The 0–0 Franck–Condon factor for ²⁷Al¹⁴N → ²⁷Al¹⁴N⁺

In the photoionization of ²⁷Al¹⁴N, each electronic state has a vibrational Hamiltonian H = −B d²/dρ² + V on ρ = r/rₑ > 0, where r is the bond length and z = 1 − 1/ρ. In cm⁻¹, for the reduced mass 9.2187 u, without rotation or electron spin:

²⁷Al¹⁴N (³Π): rₑ = 1.792 Å, B = 0.5694, V = 243300z² − 307000z³ − 128000z⁴ − 87000z⁵ + 3200000z⁶, fitted to B3LYP/def2-TZVPP energies from 1.56 to 2.23 Å.
²⁷Al¹⁴N⁺ (⁴Σ⁻): rₑ = 2.057 Å, B = 0.4322, V = 64700z² − 230000z³ + 125000z⁴ + 77000z⁵ + 3300000z⁶, fitted to B3LYP/def2-TZVPP energies from 1.89 to 2.41 Å.

Outside those ranges each V is only made to keep a single well. These rounded numbers define the problem. Use energy bounds to enclose q, the squared overlap in r of the two exact ground states. All claims are about this model, not about experiment.

Bounds, including any figure marked "at least", are rounded outwards (lower ones down, upper ones up), with Eckart's ε − L and α rounded up, and β − L down. Percentages, ratios and ⟨V⟩ (as ε less the kinetic energy) come from the printed numbers, but ε − L for several functions does not.

If a trial state has energy ε, and L ≤ E₀ and ε < β ≤ E₁, then Eckart's inequality limits its angle α from the ground state: sin²α ≤ (ε − L)/(β − L), in radians. A better L is Temple's, ε − σ²/(β − ε), where σ² is the energy variance. Kratzer's potential D(z − η)² supplies a first L, and β, through its levels D(1 − η)²(1 − g/n²), with g = D/B and n = v + ½ + √(g + ¼).

For ²⁷Al¹⁴N, V ≥ 163000(z − 0.00034)² − 0.06 (g = 286270) gives L = 304.0, and V ≥ 163000(z − 0.001)² − 1 gives β = 907.4. The state ρ^651.95 exp(−650ρ) has kinetic energy 0.5694·650²/1302.9 = 184.643 and ⟨V⟩ ≈ 186.201, so ε ≤ 370.844. Then sin²α ≤ 66.9/603.4, and α ≤ 0.340. Its energy variance is 257.4, so Temple's bound is L = 370.363, which gives sin²α ≤ 0.481/537.0 and α ≤ 0.0300. On a grid, uncertified, α = 0.0072.

For ²⁷Al¹⁴N⁺, V ≥ 29230(z − 0.00255)² − 0.35 (g = 67631) gives L = 111.2, and V ≥ 30600(z − 0.008)² − 4 gives β = 332.7. The state ρ^378.7 exp(−375ρ) has kinetic energy 0.4322·375²/756.4 = 80.35 and ⟨V⟩ ≈ 83.50, so ε ≤ 163.85. Then sin²α ≤ 52.7/221.5, and α ≤ 0.510. Its energy variance is 705.1, so Temple's bound is L = 159.66, which gives sin²α ≤ 4.19/173.0 and α ≤ 0.157. On a grid, uncertified, α = 0.029.

In r the trial states decay as exp(−362.72321r) and exp(−182.30433r), and peak at 1.7974 and 2.0773 Å. With I(n, k) = Γ(n)/kⁿ their overlap is

I(1031.65, 545.02754)/√(I(1304.9, 725.44642)·I(758.4, 364.60866)) ≈ 0.0808 ≈ cos 1.4899.

Angles between states obey the triangle inequality, so with Temple's bounds the exact states are 1.4899 ± 0.187 apart, and 0.000 ≤ q ≤ 0.071. The table's later rows mix in neighbouring powers of ρ, equally on both sides, and θ is the angle between the two trial states.

functions | L from | ε − L of ²⁷Al¹⁴N | α of ²⁷Al¹⁴N | ε − L of ²⁷Al¹⁴N⁺ | α of ²⁷Al¹⁴N⁺ | θ | q | width/0.00570 | time
1 | Kratzer | 66.9 | 0.340 | 52.7 | 0.510 | 1.4899 | [0.00, 0.65] | 11400% | –
1 | Temple | 0.481 | 0.0300 | 4.19 | 0.157 | 1.4899 | [0.000, 0.071] | 1250% | 6 ms
3 | Temple | 0.476 | 0.0298 | 4.16 | 0.156 | 1.4900 | [0.000, 0.070] | 1230% | 9 ms
5 | Temple | 0.000415 | 0.000880 | 0.0498 | 0.0172 | 1.49731 | [0.0030, 0.0084] | 95% | 10 ms
7 | Temple | 1.20×10⁻⁵ | 0.000150 | 0.00571 | 0.00581 | 1.497089 | [0.0045, 0.0064] | 33% | 20 ms
9 | Temple | 3.36×10⁻⁷ | 2.51×10⁻⁵ | 0.000535 | 0.00178 | 1.497094 | [0.00516, 0.00570] | 9.5% | 30 ms

Three functions gain almost nothing over one. From 1 to 9 functions the sum of Temple's two gaps shrinks 8700-fold, but that of the angles, which go as their square roots, only 100-fold. In the last row ²⁷Al¹⁴N⁺ contributes 99% of the total. Harmonic states exp(−a(r − rₑ)²/2), with a₁ = 203.557 and a₂ = 91.4410 Å⁻² and centres 0.265 Å apart, would give q = [2√(a₁a₂)/(a₁ + a₂)]·exp(−0.265²a₁a₂/(a₁ + a₂)) ≈ 0.01101, too high by at least 0.0053. In the Franck–Condon approximation, at least 99.4% of the transitions leave ²⁷Al¹⁴N⁺ vibrationally excited. The nine functions put the zero-point energies in [370.72852, 370.72853] and [163.13283, 163.13337], so it changes by an amount in [−207.5957, −207.5951] cm⁻¹.

Gaps and ratios use the printed bounds unless stated. Intermediate decimals and uncertified values are each rounded from full precision.